Raising a lower bound one three-body moment at a time: two empty orbitals and two lone pairs of CS at 3.30 Å

CS, with its nuclei 3.30 Å apart along z. We keep 4 electrons in 4 localized RHF/cc-pVDZ orbitals, and freeze the other 18. Filled in the mean field: 1 = pz(C), 2 = px(S). Empty: 3 = px(C), 4 = pz(S).

Let a_p and b_p remove an up and a down electron from orbital p, and E_pq = a_p†a_q + b_p†b_q. Then H = Σ h_pq E_pq + ½ Σ (pq|rs) (E_pq E_rs − δ_qr E_ps) is defined by these rounded integrals, with h_pq = h_qp and (pq|rs) = (qp|rs) = (rs|pq). Any others are set to zero. That can drop small repulsion integrals, apart from their mean field, which we add to h. With that and the rounding, this H is only a model of the active space. Energies are in millihartree.
h11 = −1261, h22 = −1186, h33 = −1253, h44 = −1206, h14 = 11, h23 = −6
(11|11) = 538, (11|22) = 169, (11|33) = 513, (11|44) = 201, (22|22) = 471, (22|33) = 155, (22|44) = 414, (33|33) = 609, (33|44) = 182, (44|44) = 461
(13|13) = 28, (14|14) = 25, (24|24) = 26, (34|34) = 2
(11|14) = 71, (11|23) = 8, (22|14) = −43, (22|23) = −10, (33|14) = 72, (33|23) = 10, (44|14) = −46, (44|23) = −7
(12|24) = −4, (13|34) = 6, (14|23) = 3

E₀ is the lowest energy of this finite-basis H for N↑ = 2 up and N↓ = 2 down electrons. Write u_p = a_p†a_p and d_p = b_p†b_p for the occupations. ⟨H⟩ is linear in the moments, the expectation values of normal-ordered products, which make up the reduced density matrices (RDMs). As H is real, we can take the state to be real, so that a product and its adjoint have the same moment. We also average every state over exchanging up and down, so that ⟨d1⟩ = ⟨u1⟩ and so on. Minimizing ⟨H⟩ over all values of the moments that meet a chosen set of necessary conditions is a semidefinite program, and gives a lower bound (the variational 2-RDM method, or bootstrap).

The N-representability conditions that we impose are:
- Sum rules: ⟨(N↑ − 2)X⟩ = ⟨(N↓ − 2)X⟩ = 0, where X is 1, a_p†a_q or b_p†b_q.
- Products of occupations have the moments of some probability distribution over determinants. Any other moment has the box bounds ±0.5.
- The square O†O has ⟨O†O⟩ ≥ 0 for every real combination O of the operators in a chosen basis, so that their moment matrix ⟨A†B⟩ is positive semidefinite. It has a block for each way of changing N↑ and N↓, up to exchanging them: a†a (with b†b and 1), a†b, aa, ba, a†a†, a†b†, a and a†. Complete blocks give the P (pair), Q (hole pair) and G (particle–hole) conditions.

This H is small enough to diagonalize, so we do that first. To make a trial state, we take the main kets of the exact lowest state, and optimize and round their amplitudes. This trial state, which we don't normalize, gives an upper bound. In its kets, pq creates the singlet pair a_p†b_q† + a_q†b_p†, and pp creates a_p†b_p†.
ψ = 10|14 23⟩ + 5|13 24⟩ − 4|11 23⟩ + |23 44⟩
Its energy is U ≈ −3360.587. The orbitals hold 1.09, 1.00, 1.00 and 0.91 electrons. By the gap we mean U minus the lower bound, and by a gain or loss a rise or fall of the lower bound.

Let T be a product that moves one or two electrons, and let Π project on a pattern of occupations of some spin orbitals that T leaves alone, its spectators. The Cauchy–Schwarz inequality gives |⟨ΠT⟩| ≤ √(⟨ΠT†T⟩⟨ΠTT†⟩), which is the condition from a 2×2 moment matrix. For T = a1†a2, say, T†T = u2(1 − u1) and TT† = u1(1 − u2). So the right side has the probabilities of the determinants that ΠT acts on and leads to, and our distribution gives both. With one spectator for a T that moves two electrons, or two for a T that moves one, the left sides for all the patterns share a single new three-body moment z: the average of T times the spectators' occupations. Each confines z to an interval, and if the intervals don't meet, the minimizer is ruled out.

We start with these operators in the basis:
Complete blocks: aa, ba
The bound is then −3663.

At each step we add one three-body moment with its inequalities. A candidate's conflict is the highest lower end of its intervals minus the lowest upper end, which is never positive in a true state. We work it out for every new moment whose patterns can all occur. Where it is positive, we shortlist the moments with the largest conflicts, the best by a cheap score that uses ψ, and a few at random. We try each candidate by solving again, and keep the best. Those that we show or work through are picked afterwards: the winner, and a random sample of the others. Choices are made before rounding, and ties or very near ties are broken arbitrarily. Gains, losses and computed bounds follow from the rounded gaps, so a very small gain or loss shows as zero. Moments, matrix entries, weights and other diagnostics are each rounded from unrounded values, so they can disagree in the last digits, or show as zero when small. Numbers are computed in floating point unless they are called proved. Proved bounds are rounded outwards, and the windows between them come from the printed numbers. By the minimizer we mean the optimal moments, taken near their analytic centre if they aren't unique.

Step 1. The gap is 302. We try 15 candidates, and show 11.
The off-diagonal moments that lower the minimizer's energy most, relative to ψ, are ⟨d1a1†a4⟩ = −0.43 (−0.18 in ψ; coefficient 284 in ⟨H⟩, counting every term with this moment), ⟨d4a1†a4⟩ = 0.44 (0.04 in ψ; coefficient −184 in ⟨H⟩), ⟨d2a1†a4⟩ = 0.24 (−0.03 in ψ; coefficient −172 in ⟨H⟩) and ⟨u2a1†a4⟩ = 0.15 (−0.10 in ψ; coefficient −156 in ⟨H⟩).
The minimizer's likeliest determinants, leaving out mirror images, have these probabilities (and in ψ): u1u4d3d4 0.19 (0.0000), u1u2d1d4 0.19 (0.0000), u1u3d2d4 0.11 (0.30), u1u2d1d2 0.011 (0.0000), u3u4d3d4 0.0092 (0.0000).
(a) Take T = a1†a4 and z = ⟨d1d3T⟩. The minimizer has ⟨T⟩ = 0.00 (−0.13 in ψ; coefficient 44 in ⟨H⟩), ⟨d1T⟩ = −0.43 (−0.18 in ψ; coefficient 284 in ⟨H⟩) and ⟨d3T⟩ = −0.24 (−0.10 in ψ; coefficient 288 in ⟨H⟩).
For d1 = 1 and d3 = 1, |z| ≤ √(0.11 × 0) = 0.00.
For d1 = 1 and d3 = 0, |⟨d1T⟩ − z| ≤ √(0.19 × 0.20) = 0.19, so −0.62 ≤ z ≤ −0.24.
For d1 = 0 and d3 = 1, |⟨d3T⟩ − z| ≤ √(0.0092 × 0) = 0.00, so −0.24 ≤ z ≤ −0.24.
For d1 = 0 and d3 = 0, |⟨T⟩ − ⟨d1T⟩ − ⟨d3T⟩ + z| ≤ √(0 × 0.11) = 0.00, so −0.67 ≤ z ≤ −0.67.
The conflict is 0.67, and adding z gains 128.
(b) Take T = a1†b4†b1a4 and z = ⟨u3T⟩. The minimizer has ⟨T⟩ = 0.49 (0.30 in ψ; coefficient 50 in ⟨H⟩).
For u3 = 1, |z| ≤ √(0 × 0.11) = 0.00.
For u3 = 0, |⟨T⟩ − z| ≤ √(0.11 × 0) = 0.00, so 0.49 ≤ z ≤ 0.49.
The conflict is 0.49, and adding z gains 15.
Other candidates:
T | spectators | conflict | gain
a1†a4 | u2, d1 | 0.58 | 70
a1†a4 | u2, d4 | 0.59 | 70
a1†a4 | u3, d4 | 0.59 | 70
a1†a4 | d1, d2 | 0.44 | 65
a1†a4 | d1, d4 | 0.80 | 34
a1†a4 | d3, d4 | 0.44 | 85
a1†b1†b3a2 | d2 | 0.21 | 1
a1†b4†b1a4 | u2 | 0.49 | 15
a1†b4†b2a3 | d3 | 0.24 | 1
We keep T = a1†a4 with spectators d1 and d3.

Step 2. The gap is 173.6. We try 15 candidates, and show 8.
(a) Take T = a2†a3 and z = ⟨u1d3T⟩. The minimizer has ⟨T⟩ = 0.03 (0.000 in ψ; coefficient −24 in ⟨H⟩), ⟨u1T⟩ = −0.23 (0.00 in ψ; coefficient 32 in ⟨H⟩) and ⟨d3T⟩ = −0.08 (0.00 in ψ; coefficient 40 in ⟨H⟩).
For u1 = 1 and d3 = 1, |z| ≤ √(0 × 0.16) = 0.00.
For u1 = 1 and d3 = 0, |⟨u1T⟩ − z| ≤ √(0.30 × 0.017) = 0.07, so −0.30 ≤ z ≤ −0.16.
For u1 = 0 and d3 = 1, |⟨d3T⟩ − z| ≤ √(0.014 × 0.33) = 0.07, so −0.15 ≤ z ≤ −0.01.
For u1 = 0 and d3 = 0, |⟨T⟩ − ⟨u1T⟩ − ⟨d3T⟩ + z| ≤ √(0.18 × 0) = 0.00, so −0.34 ≤ z ≤ −0.34.
The conflict is 0.34, and adding z gains 18.6.
(b) Take T = a1†b4†b3a3 and z = ⟨d1T⟩. The minimizer has ⟨T⟩ = 0.0137 (0.000 in ψ; coefficient 24 in ⟨H⟩).
For d1 = 1, |z| ≤ √(0 × 0) = 0.0000.
For d1 = 0, |⟨T⟩ − z| ≤ √(0 × 0) = 0.0000, so 0.0137 ≤ z ≤ 0.0137.
The conflict is 0.0137, and adding z gains 1.1.
Other candidates:
T | spectators | conflict | gain
a1†a4 | u2, d2 | 0.39 | 42.4
a1†a4 | u2, d3 | 0.41 | 75.8
a1†a4 | u3, d2 | 0.39 | 42.4
a1†a4 | u3, d3 | 0.41 | 75.8
a2†a3 | u4, d4 | 0.39 | 17.5
a1†a3†a4a2 | d3 | 0.31 | 14.2
We keep T = a1†a4 with spectators u2 and d3.

Step 3. The gap is 97.8. We try 15 candidates, and show 10.
Off the diagonal, the energy is lowered most by ⟨u3a1†a4⟩ = −0.19 (−0.03 in ψ; coefficient 264 in ⟨H⟩), ⟨u2a1†a4⟩ = 0.10 (−0.10 in ψ; coefficient −156 in ⟨H⟩), ⟨a1†b4†b1a4⟩ = −0.03 (0.30 in ψ; coefficient 50 in ⟨H⟩) and ⟨d4a1†a4⟩ = 0.12 (0.04 in ψ; coefficient −184 in ⟨H⟩).
(a) Take T = a1†b4†b2a3 and z = ⟨u4T⟩. The minimizer has ⟨T⟩ = −0.26 (0.00 in ψ; coefficient 0 in ⟨H⟩).
For u4 = 1, |z| ≤ √(0.15 × 0) = 0.00.
For u4 = 0, |⟨T⟩ − z| ≤ √(0 × 0.20) = 0.00, so −0.26 ≤ z ≤ −0.26.
The conflict is 0.26, and adding z gains 1.8.
(b) Take T = a1†b4†b3a3 and z = ⟨d2T⟩. The minimizer has ⟨T⟩ = 0.075 (0.00 in ψ; coefficient 24 in ⟨H⟩).
For d2 = 1, |z| ≤ √(0 × 0.016) = 0.000.
For d2 = 0, |⟨T⟩ − z| ≤ √(0 × 0.053) = 0.000, so 0.075 ≤ z ≤ 0.075.
The conflict is 0.075, and adding z gains 2.5.
Other candidates:
T | spectators | conflict | gain
a1†a4 | u3, d4 | 0.20 | 18.9
a2†a3 | u1, d2 | 0.33 | 12.8
a2†a3 | u4, d1 | 0.36 | 8.3
a2†a3 | u4, d2 | 0.33 | 12.8
a2†a3 | d1, d2 | 0.40 | 7.2
a2†a3 | d1, d3 | 0.35 | 15.0
a2†a3 | d2, d4 | 0.35 | 15.0
a1†b3†b1a3 | u2 | 0.16 | 4.3
We keep T = a1†a4 with spectators u3 and d4.

Step 4. The gap is 78.9. We try 14 candidates, and show 10.
The minimizer's likeliest determinants, leaving out mirror images, have these probabilities (and in ψ): u1u3d2d4 0.19 (0.30), u1u2d3d4 0.14 (0.075), u1u2d1d2 0.090 (0.0000), u1u2d1d4 0.063 (0.0000), u3u4d3d4 0.027 (0.0000), u2u4d3d4 0.020 (0.0030), u1u2d1d3 0.017 (0.048).
(a) Take T = a2†a3 and z = ⟨u1d4T⟩. The minimizer has ⟨T⟩ = 0.04 (0.00 in ψ; coefficient −24 in ⟨H⟩), ⟨u1T⟩ = −0.16 (0.00 in ψ; coefficient 32 in ⟨H⟩) and ⟨d4T⟩ = 0.21 (0.00 in ψ; coefficient −28 in ⟨H⟩).
For u1 = 1 and d4 = 1, |z| ≤ √(0.19 × 0.20) = 0.19.
For u1 = 1 and d4 = 0, |⟨u1T⟩ − z| ≤ √(0.018 × 0.11) = 0.04, so −0.20 ≤ z ≤ −0.12.
For u1 = 0 and d4 = 1, |⟨d4T⟩ − z| ≤ √(0.046 × 0.031) = 0.04, so 0.17 ≤ z ≤ 0.25.
For u1 = 0 and d4 = 0, |⟨T⟩ − ⟨u1T⟩ − ⟨d4T⟩ + z| ≤ √(0.137 × 0.19) = 0.16, so −0.15 ≤ z ≤ 0.17.
The conflict is 0.29, and adding z gains 9.2.
(b) Take T = a2†a3 and z = ⟨d2d4T⟩. The minimizer has ⟨T⟩ = 0.04 (0.00 in ψ; coefficient −24 in ⟨H⟩), ⟨d2T⟩ = 0.18 (0.00 in ψ; coefficient −40 in ⟨H⟩) and ⟨d4T⟩ = 0.21 (0.00 in ψ; coefficient −28 in ⟨H⟩).
For d2 = 1 and d4 = 1, |z| ≤ √(0.21 × 0) = 0.00.
For d2 = 1 and d4 = 0, |⟨d2T⟩ − z| ≤ √(0.15 × 0.090) = 0.12, so 0.06 ≤ z ≤ 0.30.
For d2 = 0 and d4 = 1, |⟨d4T⟩ − z| ≤ √(0.027 × 0.23) = 0.08, so 0.13 ≤ z ≤ 0.29.
For d2 = 0 and d4 = 0, |⟨T⟩ − ⟨d2T⟩ − ⟨d4T⟩ + z| ≤ √(0 × 0.21) = 0.00, so 0.35 ≤ z ≤ 0.35.
The conflict is 0.35, and adding z gains 12.1.
Other candidates:
T | spectators | conflict | gain
a2†a3 | u1, d1 | 0.34 | 8.1
a2†a3 | u1, d2 | 0.34 | 11.8
a2†a3 | u1, d3 | 0.23 | 8.0
a2†a3 | u4, d1 | 0.34 | 8.1
a2†a3 | u4, d2 | 0.34 | 11.8
a2†a3 | d1, d2 | 0.40 | 7.1
a2†a3 | d1, d3 | 0.35 | 12.0
a1†b3†b4a3 | u4 | 0.0034 | 0.0
We keep T = a2†a3 with spectators d2 and d4.

Step 5. The gap is 66.8. We try 18 candidates, and show 9.
Off the diagonal, the energy is lowered most by ⟨u3a1†a4⟩ = −0.13 (−0.03 in ψ; coefficient 264 in ⟨H⟩), ⟨u2a1†a4⟩ = 0.04 (−0.10 in ψ; coefficient −156 in ⟨H⟩), ⟨a1†b4†b1a4⟩ = −0.14 (0.30 in ψ; coefficient 50 in ⟨H⟩) and ⟨d2a1†a4⟩ = 0.05 (−0.03 in ψ; coefficient −172 in ⟨H⟩).
(a) Take T = a1†a4 and z = ⟨u2d2T⟩. The minimizer has ⟨T⟩ = −0.087 (−0.13 in ψ; coefficient 44 in ⟨H⟩), ⟨u2T⟩ = 0.045 (−0.10 in ψ; coefficient −156 in ⟨H⟩) and ⟨d2T⟩ = 0.050 (−0.03 in ψ; coefficient −172 in ⟨H⟩).
For u2 = 1 and d2 = 1, |z| ≤ √(0.0193 × 0.033) = 0.025.
For u2 = 1 and d2 = 0, |⟨u2T⟩ − z| ≤ √(0.2157 × 0.248) = 0.231, so −0.186 ≤ z ≤ 0.276.
For u2 = 0 and d2 = 1, |⟨d2T⟩ − z| ≤ √(0.1444 × 0.208) = 0.173, so −0.123 ≤ z ≤ 0.223.
For u2 = 0 and d2 = 0, |⟨T⟩ − ⟨u2T⟩ − ⟨d2T⟩ + z| ≤ √(0.017 × 0.0024) = 0.006, so 0.176 ≤ z ≤ 0.188.
The conflict is 0.151, and adding z gains 6.2.
(b) Take T = a1†b3†b4a2 and z = ⟨u4T⟩. The minimizer has ⟨T⟩ = 0.20 (0.00 in ψ; coefficient 0 in ⟨H⟩).
For u4 = 1, |z| ≤ √(0 × 0) = 0.00.
For u4 = 0, |⟨T⟩ − z| ≤ √(0 × 0.0024) = 0.00, so 0.20 ≤ z ≤ 0.20.
The conflict is 0.20, and adding z gains 2.3.
Other candidates:
T | spectators | conflict | gain
a1†a4 | u2, d1 | 0.14 | 6.1
a1†a4 | u3, d2 | 0.15 | 6.2
a1†a4 | d1, d4 | 0.12 | 1.5
a1†a4 | d2, d3 | 0.12 | 1.5
a2†a3 | u1, d3 | 0.17 | 3.7
a2†a3 | u4, d3 | 0.17 | 3.7
a1†b4†b3a2 | d1 | 0.029 | 0.0
We keep T = a1†a4 with spectators u2 and d2.

Step 6. The gap is 60.6. We try 19 candidates, and show 9.
(a) Take T = a2†b2†b4a4 and z = ⟨u1T⟩. The minimizer has ⟨T⟩ = −0.092 (0.00 in ψ; coefficient 52 in ⟨H⟩).
For u1 = 1, |z| ≤ √(0 × 0.11) = 0.000.
For u1 = 0, |⟨T⟩ − z| ≤ √(0.022 × 0) = 0.000, so −0.092 ≤ z ≤ −0.092.
The conflict is 0.092, and adding z gains 2.8.
(b) Take T = a1†b3†b4a2 and z = ⟨d1T⟩. The minimizer has ⟨T⟩ = 0.21 (0.00 in ψ; coefficient 0 in ⟨H⟩).
For d1 = 1, |z| ≤ √(0 × 0.0024) = 0.00.
For d1 = 0, |⟨T⟩ − z| ≤ √(0 × 0) = 0.00, so 0.21 ≤ z ≤ 0.21.
The conflict is 0.21, and adding z gains 2.1.
Other candidates:
T | spectators | conflict | gain
a2†a3 | u1, d3 | 0.20 | 4.6
a2†a3 | u4, d3 | 0.20 | 4.6
a1†b2†b1a3 | u2 | 0.079 | 0.6
a1†b2†b3a4 | u3 | 0.051 | 0.3
a1†b2†b4a2 | d1 | 0.17 | 2.5
a1†b3†b1a3 | u4 | 0.18 | 3.8
a1†b3†b4a2 | d2 | 0.21 | 2.1
We keep T = a2†a3 with spectators u1 and d3.

Step 7. The gap is 56.0. We try 18 candidates, and show 7.
Off the diagonal, the energy is lowered most by ⟨u3a1†a4⟩ = −0.15 (−0.03 in ψ; coefficient 264 in ⟨H⟩), ⟨a1†b4†b1a4⟩ = −0.01 (0.30 in ψ; coefficient 50 in ⟨H⟩), ⟨d3a1†a4⟩ = −0.15 (−0.10 in ψ; coefficient 288 in ⟨H⟩) and ⟨d2a2†a3⟩ = 0.21 (0.00 in ψ; coefficient −40 in ⟨H⟩).
The minimizer's likeliest determinants, leaving out mirror images, have these probabilities (and in ψ): u1u2d3d4 0.17 (0.075), u1u3d2d4 0.17 (0.30), u1u2d1d2 0.11 (0.0000), u1u2d1d4 0.038 (0.0000), u3u4d3d4 0.029 (0.0000), u2u4d3d4 0.021 (0.0030), u1u2d2d4 0.018 (0.0000).
(a) Take T = a2†b2†b4a4 and z = ⟨u3T⟩. The minimizer has ⟨T⟩ = −0.094 (0.00 in ψ; coefficient 52 in ⟨H⟩).
For u3 = 1, |z| ≤ √(0.029 × 0) = 0.000.
For u3 = 0, |⟨T⟩ − z| ≤ √(0 × 0.11) = 0.000, so −0.094 ≤ z ≤ −0.094.
The conflict is 0.094, and adding z gains 2.4.
(b) Take T = a2†b4†b2a4 and z = ⟨u1T⟩. The minimizer has ⟨T⟩ = −0.237 (−0.15 in ψ; coefficient 52 in ⟨H⟩).
For u1 = 1, |z| ≤ √(0.0385 × 0.206) = 0.089.
For u1 = 0, |⟨T⟩ − z| ≤ √(0.17 × 0) = 0.000, so −0.237 ≤ z ≤ −0.237.
The conflict is 0.148, and adding z gains 4.6.
Other candidates:
T | spectators | conflict | gain
a2†b2†b4a4 | u1 | 0.094 | 2.4
a1†b3†b1a3 | u2 | 0.18 | 4.1
a1†b3†b1a3 | u4 | 0.18 | 4.1
a1†b3†b4a2 | d2 | 0.21 | 2.3
a1†b3†b4a3 | u2 | 0.11 | 1.3
We keep T = a2†b4†b2a4 with spectator u1.

Step 8. The gap is 51.4. We try 17 candidates, and show 9.
(a) Take T = a1†b2†b4a3 and z = ⟨d3T⟩. The minimizer has ⟨T⟩ = 0.0481 (0.00 in ψ; coefficient 0 in ⟨H⟩).
For d3 = 1, |z| ≤ √(0.0295 × 0.00600) = 0.0133.
For d3 = 0, |⟨T⟩ − z| ≤ √(0.00600 × 0.1527) = 0.0303, so 0.0178 ≤ z ≤ 0.0784.
The conflict is 0.0045, and adding z gains 0.0.
(b) Take T = a1†b3†b1a3 and z = ⟨u4T⟩. The minimizer has ⟨T⟩ = −0.175 (−0.150 in ψ; coefficient 56 in ⟨H⟩).
For u4 = 1, |z| ≤ √(0.152 × 0.0060) = 0.030.
For u4 = 0, |⟨T⟩ − z| ≤ √(0.0060 × 0.152) = 0.030, so −0.205 ≤ z ≤ −0.145.
The conflict is 0.115, and adding z gains 2.5.
Other candidates:
T | spectators | conflict | gain
a1†b2†b4a2 | u3 | 0.22 | 2.7
a1†b2†b4a2 | d3 | 0.24 | 2.7
a2†b2†b4a4 | u1 | 0.084 | 1.9
a2†b2†b4a4 | u3 | 0.084 | 1.9
a1†b3†b4a3 | u4 | 0.11 | 1.4
a1†b3†b4a3 | d2 | 0.11 | 1.4
a2†b4†b3a4 | d2 | 0.22 | 2.4
We keep T = a1†b2†b4a2 with spectator u3.

Step 9. The gap is 48.7. We try 21 candidates, and show 6.
Off the diagonal, the energy is lowered most by ⟨u3a1†a4⟩ = −0.13 (−0.03 in ψ; coefficient 264 in ⟨H⟩), ⟨a1†b4†b1a4⟩ = −0.06 (0.30 in ψ; coefficient 50 in ⟨H⟩), ⟨d3a1†a4⟩ = −0.14 (−0.10 in ψ; coefficient 288 in ⟨H⟩) and ⟨d2a2†a3⟩ = 0.18 (0.00 in ψ; coefficient −40 in ⟨H⟩).
Take T = a1†b2†b1a2 and z = ⟨u4T⟩. The minimizer has ⟨T⟩ = −0.36 (0.30 in ψ; coefficient 0 in ⟨H⟩).
For u4 = 1, |z| ≤ √(0.18 × 0.016) = 0.05.
For u4 = 0, |⟨T⟩ − z| ≤ √(0.016 × 0.18) = 0.05, so −0.41 ≤ z ≤ −0.31.
The conflict is 0.26, and adding z gains 0.2.
Other candidates:
T | spectators | conflict | gain
a1†a3†a4a2 | d2 | 0.13 | 1.5
a1†a3†a4a2 | d3 | 0.13 | 1.5
a1†b2†b4a3 | u4 | 0.20 | 0.2
a2†b2†b4a4 | u1 | 0.083 | 1.9
a1†b3†b2a4 | u3 | 0.12 | 1.2
We keep T = a2†b2†b4a4 with spectator u1.

Step 10. The gap is 46.8. We try 19 candidates, and show 7.
The minimizer's likeliest determinants, leaving out mirror images, have these probabilities (and in ψ): u1u3d2d4 0.20 (0.30), u1u2d3d4 0.14 (0.075), u1u2d1d2 0.081 (0.0000), u1u2d1d4 0.052 (0.0000), u1u2d1d3 0.018 (0.048), u2u4d3d4 0.017 (0.0030), u3u4d3d4 0.013 (0.0000).
(a) Take T = a1†b3†b4a3 and z = ⟨d1T⟩. The minimizer has ⟨T⟩ = 0.133 (−0.07 in ψ; coefficient 24 in ⟨H⟩).
For d1 = 1, |z| ≤ √(0.0095 × 0.018) = 0.013.
For d1 = 0, |⟨T⟩ − z| ≤ √(0.017 × 0.0102) = 0.013, so 0.120 ≤ z ≤ 0.146.
The conflict is 0.107, and adding z gains 0.7.
(b) Take T = a1†b4†b2a2 and z = ⟨u3T⟩. The minimizer has ⟨T⟩ = 0.125 (0.00 in ψ; coefficient −16 in ⟨H⟩).
For u3 = 1, |z| ≤ √(0.00078 × 0) = 0.000.
For u3 = 0, |⟨T⟩ − z| ≤ √(0.012 × 0.0058) = 0.008, so 0.117 ≤ z ≤ 0.133.
The conflict is 0.117, and adding z gains 1.8.
Other candidates:
T | spectators | conflict | gain
a1†b2†b4a3 | u2 | 0.21 | 0.3
a1†b3†b1a3 | u2 | 0.093 | 1.6
a1†b3†b1a3 | u4 | 0.093 | 1.6
a1†b3†b4a3 | u4 | 0.11 | 0.7
a1†b4†b2a2 | u4 | 0.12 | 1.8
We keep T = a1†b4†b2a2 with spectator u3.

Step 11. The gap is 45.0. We try 18 candidates, and show 10.
Off the diagonal, the energy is lowered most by ⟨a1†b4†b1a4⟩ = −0.12 (0.30 in ψ; coefficient 50 in ⟨H⟩), ⟨u3a1†a4⟩ = −0.11 (−0.03 in ψ; coefficient 264 in ⟨H⟩), ⟨d3a1†a4⟩ = −0.130 (−0.105 in ψ; coefficient 288 in ⟨H⟩) and ⟨d2a2†a3⟩ = 0.17 (0.00 in ψ; coefficient −40 in ⟨H⟩).
(a) Take T = a1†a2†a4a3 and z = ⟨d4T⟩. The minimizer has ⟨T⟩ = 0.212 (0.00 in ψ; coefficient −12 in ⟨H⟩).
For d4 = 1, |z| ≤ √(0.0258 × 0.198) = 0.071.
For d4 = 0, |⟨T⟩ − z| ≤ √(0.139 × 0.0907) = 0.112, so 0.100 ≤ z ≤ 0.324.
The conflict is 0.029, and adding z gains 0.2.
(b) Take T = a1†a3†a4a2 and z = ⟨d2T⟩. The minimizer has ⟨T⟩ = 0.227 (0.00 in ψ; coefficient −12 in ⟨H⟩).
For d2 = 1, |z| ≤ √(0.0118 × 0.221) = 0.051.
For d2 = 0, |⟨T⟩ − z| ≤ √(0.22 × 0.00183) = 0.020, so 0.207 ≤ z ≤ 0.247.
The conflict is 0.156, and adding z gains 1.7.
Other candidates:
T | spectators | conflict | gain
a1†a3†a4a2 | d3 | 0.16 | 1.7
a1†b2†b4a3 | u2 | 0.21 | 0.2
a1†b2†b4a3 | d1 | 0.22 | 0.2
a1†b3†b1a3 | u4 | 0.090 | 1.4
a1†b3†b4a3 | u4 | 0.10 | 0.6
a1†b3†b4a3 | d1 | 0.10 | 0.6
a3†b4†b3a4 | u1 | 0.16 | 0.2
a3†b4†b3a4 | u2 | 0.16 | 0.2
We keep T = a1†a3†a4a2 with spectator d2.

Step 12. The gap is 43.3. We try 18 candidates, and show 8.
(a) Take T = a1†b3†b1a3 and z = ⟨u2T⟩. The minimizer has ⟨T⟩ = −0.172 (−0.150 in ψ; coefficient 56 in ⟨H⟩).
For u2 = 1, |z| ≤ √(0.0152 × 0.140) = 0.046.
For u2 = 0, |⟨T⟩ − z| ≤ √(0.139 × 0.0143) = 0.045, so −0.217 ≤ z ≤ −0.127.
The conflict is 0.081, and adding z gains 1.5.
(b) Take T = a3†b4†b3a4 and z = ⟨u1T⟩. The minimizer has ⟨T⟩ = −0.236 (0.30 in ψ; coefficient 4 in ⟨H⟩).
For u1 = 1, |z| ≤ √(0.0143 × 0.188) = 0.052.
For u1 = 0, |⟨T⟩ − z| ≤ √(0.188 × 0.0143) = 0.052, so −0.288 ≤ z ≤ −0.184.
The conflict is 0.132, and adding z gains 0.2.
Other candidates:
T | spectators | conflict | gain
a1†a4 | d2, d3 | 0.0082 | 0.1
a1†b2†b4a3 | u2 | 0.21 | 0.2
a1†b2†b4a3 | u4 | 0.21 | 0.2
a1†b3†b2a4 | u2 | 0.12 | 1.1
a1†b3†b4a3 | u4 | 0.10 | 0.6
a3†b4†b3a4 | u2 | 0.13 | 0.2
We keep T = a1†b3†b1a3 with spectator u2.

Step 13. The gap is 41.8. We try 17 candidates, and show 9.
Off the diagonal, the energy is lowered most by ⟨a1†b4†b1a4⟩ = −0.12 (0.30 in ψ; coefficient 50 in ⟨H⟩), ⟨u3a1†a4⟩ = −0.10 (−0.03 in ψ; coefficient 264 in ⟨H⟩), ⟨d2a2†a3⟩ = 0.16 (0.00 in ψ; coefficient −40 in ⟨H⟩) and ⟨d3a1†a4⟩ = −0.124 (−0.105 in ψ; coefficient 288 in ⟨H⟩).
The minimizer's likeliest determinants, leaving out mirror images, have these probabilities (and in ψ): u1u3d2d4 0.19 (0.30), u1u2d3d4 0.13 (0.075), u1u2d1d2 0.071 (0.0000), u1u2d1d4 0.055 (0.0000), u1u4d2d3 0.031 (0.075), u2u4d3d4 0.017 (0.0030), u3u4d3d4 0.016 (0.0000).
(a) Take T = a1†b3†b4a2 and z = ⟨u3T⟩. The minimizer has ⟨T⟩ = 0.171 (0.00 in ψ; coefficient 0 in ⟨H⟩).
For u3 = 1, |z| ≤ √(0.031 × 0.0023) = 0.008.
For u3 = 0, |⟨T⟩ − z| ≤ √(0 × 0.031) = 0.000, so 0.171 ≤ z ≤ 0.171.
The conflict is 0.163, and adding z gains 1.5.
(b) Take T = a1†b4†b3a2 and z = ⟨d2T⟩. The minimizer has ⟨T⟩ = 0.120 (0.00 in ψ; coefficient 0 in ⟨H⟩).
For d2 = 1, |z| ≤ √(0 × 0.19) = 0.000.
For d2 = 0, |⟨T⟩ − z| ≤ √(0.191 × 0.0085) = 0.040, so 0.080 ≤ z ≤ 0.160.
The conflict is 0.080, and adding z gains 0.0.
Other candidates:
T | spectators | conflict | gain
a1†b1†b2a2 | u3 | 0.0019 | 0.0
a1†b1†b3a2 | d2 | 0.12 | 0.2
a1†b3†b2a4 | u2 | 0.12 | 1.1
a1†b3†b2a4 | u3 | 0.12 | 1.1
a1†b3†b4a2 | u4 | 0.16 | 1.5
a1†b3†b4a2 | d1 | 0.16 | 1.5
a2†b4†b3a4 | d1 | 0.072 | 0.3
We keep T = a1†b3†b4a2 with spectator u3.

Step 14. The gap is 40.3. We try 17 candidates, and show 6.
(a) Take T = a2†a3 and z = ⟨d2d3T⟩. The minimizer has ⟨T⟩ = 0.151 (0.00 in ψ; coefficient −24 in ⟨H⟩), ⟨d2T⟩ = 0.159 (0.00 in ψ; coefficient −40 in ⟨H⟩) and ⟨d3T⟩ = 0.049 (0.00 in ψ; coefficient 40 in ⟨H⟩).
For d2 = 1 and d3 = 1, |z| ≤ √(0.0079 × 0.00089) = 0.003.
For d2 = 1 and d3 = 0, |⟨d2T⟩ − z| ≤ √(0.356 × 0.0928) = 0.182, so −0.023 ≤ z ≤ 0.341.
For d2 = 0 and d3 = 1, |⟨d3T⟩ − z| ≤ √(0.0139 × 0.356) = 0.070, so −0.021 ≤ z ≤ 0.119.
For d2 = 0 and d3 = 0, |⟨T⟩ − ⟨d2T⟩ − ⟨d3T⟩ + z| ≤ √(0 × 0.058) = 0.000, so 0.057 ≤ z ≤ 0.057.
The conflict is 0.054, and adding z gains 0.3.
(b) Take T = a1†b4†b3a3 and z = ⟨u2T⟩. The minimizer has ⟨T⟩ = 0.062 (0.00 in ψ; coefficient 24 in ⟨H⟩).
For u2 = 1, |z| ≤ √(0 × 0.070) = 0.000.
For u2 = 0, |⟨T⟩ − z| ≤ √(0.0079 × 0.0087) = 0.008, so 0.054 ≤ z ≤ 0.070.
The conflict is 0.054, and adding z gains 1.3.
Other candidates:
T | spectators | conflict | gain
a2†a3 | u4, d2 | 0.052 | 0.4
a1†b1†b3a2 | d4 | 0.12 | 0.2
a1†b2†b4a3 | u4 | 0.16 | 0.0
a2†b3†b4a4 | d2 | 0.011 | 0.0
We keep T = a1†b4†b3a3 with spectator u2.

Step 15. The gap is 39.0. We try 14 candidates, and show 7.
Off the diagonal, the energy is lowered most by ⟨a1†b4†b1a4⟩ = −0.13 (0.30 in ψ; coefficient 50 in ⟨H⟩), ⟨u3a1†a4⟩ = −0.09 (−0.03 in ψ; coefficient 264 in ⟨H⟩), ⟨d2a2†a3⟩ = 0.16 (0.00 in ψ; coefficient −40 in ⟨H⟩) and ⟨u2a1†a4⟩ = −0.074 (−0.105 in ψ; coefficient −156 in ⟨H⟩).
(a) Take T = a2†a3 and z = ⟨u4d2T⟩. The minimizer has ⟨T⟩ = 0.139 (0.00 in ψ; coefficient −24 in ⟨H⟩), ⟨d2T⟩ = 0.157 (0.00 in ψ; coefficient −40 in ⟨H⟩) and ⟨u4T⟩ = 0.097 (0.00 in ψ; coefficient −28 in ⟨H⟩).
For u4 = 1 and d2 = 1, |z| ≤ √(0.142 × 0.0124) = 0.042.
For u4 = 1 and d2 = 0, |⟨u4T⟩ − z| ≤ √(0.0100 × 0.223) = 0.047, so 0.050 ≤ z ≤ 0.144.
For u4 = 0 and d2 = 1, |⟨d2T⟩ − z| ≤ √(0.219 × 0.0791) = 0.132, so 0.025 ≤ z ≤ 0.289.
For u4 = 0 and d2 = 0, |⟨T⟩ − ⟨d2T⟩ − ⟨u4T⟩ + z| ≤ √(0.0020 × 0.19) = 0.019, so 0.096 ≤ z ≤ 0.134.
The conflict is 0.054, and adding z gains 0.5.
(b) Take T = a1†b2†b1a3 and z = ⟨d4T⟩. The minimizer has ⟨T⟩ = 0.131 (0.00 in ψ; coefficient 0 in ⟨H⟩).
For d4 = 1, |z| ≤ √(0.023 × 0.0123) = 0.017.
For d4 = 0, |⟨T⟩ − z| ≤ √(0.000011 × 0.023) = 0.001, so 0.130 ≤ z ≤ 0.132.
The conflict is 0.113, and adding z gains 0.2.
Other candidates:
T | spectators | conflict | gain
a2†a3 | d1, d2 | 0.055 | 0.7
a1†b2†b3a4 | u3 | 0.086 | 0.4
a1†b2†b4a3 | u2 | 0.14 | 0.1
a1†b2†b4a3 | u4 | 0.14 | 0.1
a1†b2†b4a3 | d1 | 0.14 | 0.1
We keep T = a2†a3 with spectators d1 and d2.

With 15 three-body moments, the bound is −3398.9 and the gap is 38.3. We stop here to keep the program small. This is what each of the earlier moments is now worth:
T | spectators | gain when added | loss if removed now
a1†a4 | d1, d3 | 128 | 21.1
a1†a4 | u2, d3 | 75.8 | 3.1
a1†a4 | u3, d4 | 18.9 | 24.6
a2†a3 | d2, d4 | 12.1 | 0.5
a1†a4 | u2, d2 | 6.2 | 11.1
a2†a3 | u1, d3 | 4.6 | 6.5
a2†b4†b2a4 | u1 | 4.6 | 3.6
a1†b2†b4a2 | u3 | 2.7 | 1.9
a2†b2†b4a4 | u1 | 1.9 | 2.5
a1†b4†b2a2 | u3 | 1.8 | 1.7
a1†a3†a4a2 | d2 | 1.7 | 1.9
a1†b3†b1a3 | u2 | 1.5 | 1.2
a1†b3†b4a2 | u3 | 1.5 | 1.9
a1†b4†b3a3 | u2 | 1.3 | 1.5
Adding all the 225 other such moments whose patterns can all occur would leave a gap of 36.1.
For comparison, complete P, Q and G conditions with our distribution over determinants but none of these inequalities would leave a gap of 4.15. Adding the T1 and T2 conditions as well, ⟨O†O + OO†⟩ ≥ 0 for every cubic O, would leave 1.851.

The sum-of-squares certificate for the conditions that we chose, rounded to rational numbers and verified in exact arithmetic, proves E₀ ≥ −3399.0.

With the trial state, we have proved −3399.0 ≤ E₀ ≤ −3360.5, a window of 38.5. Our earlier diagonalization gave E₀ ≈ −3362.0, so the lower bound is off by 37.0 and the upper by 1.5.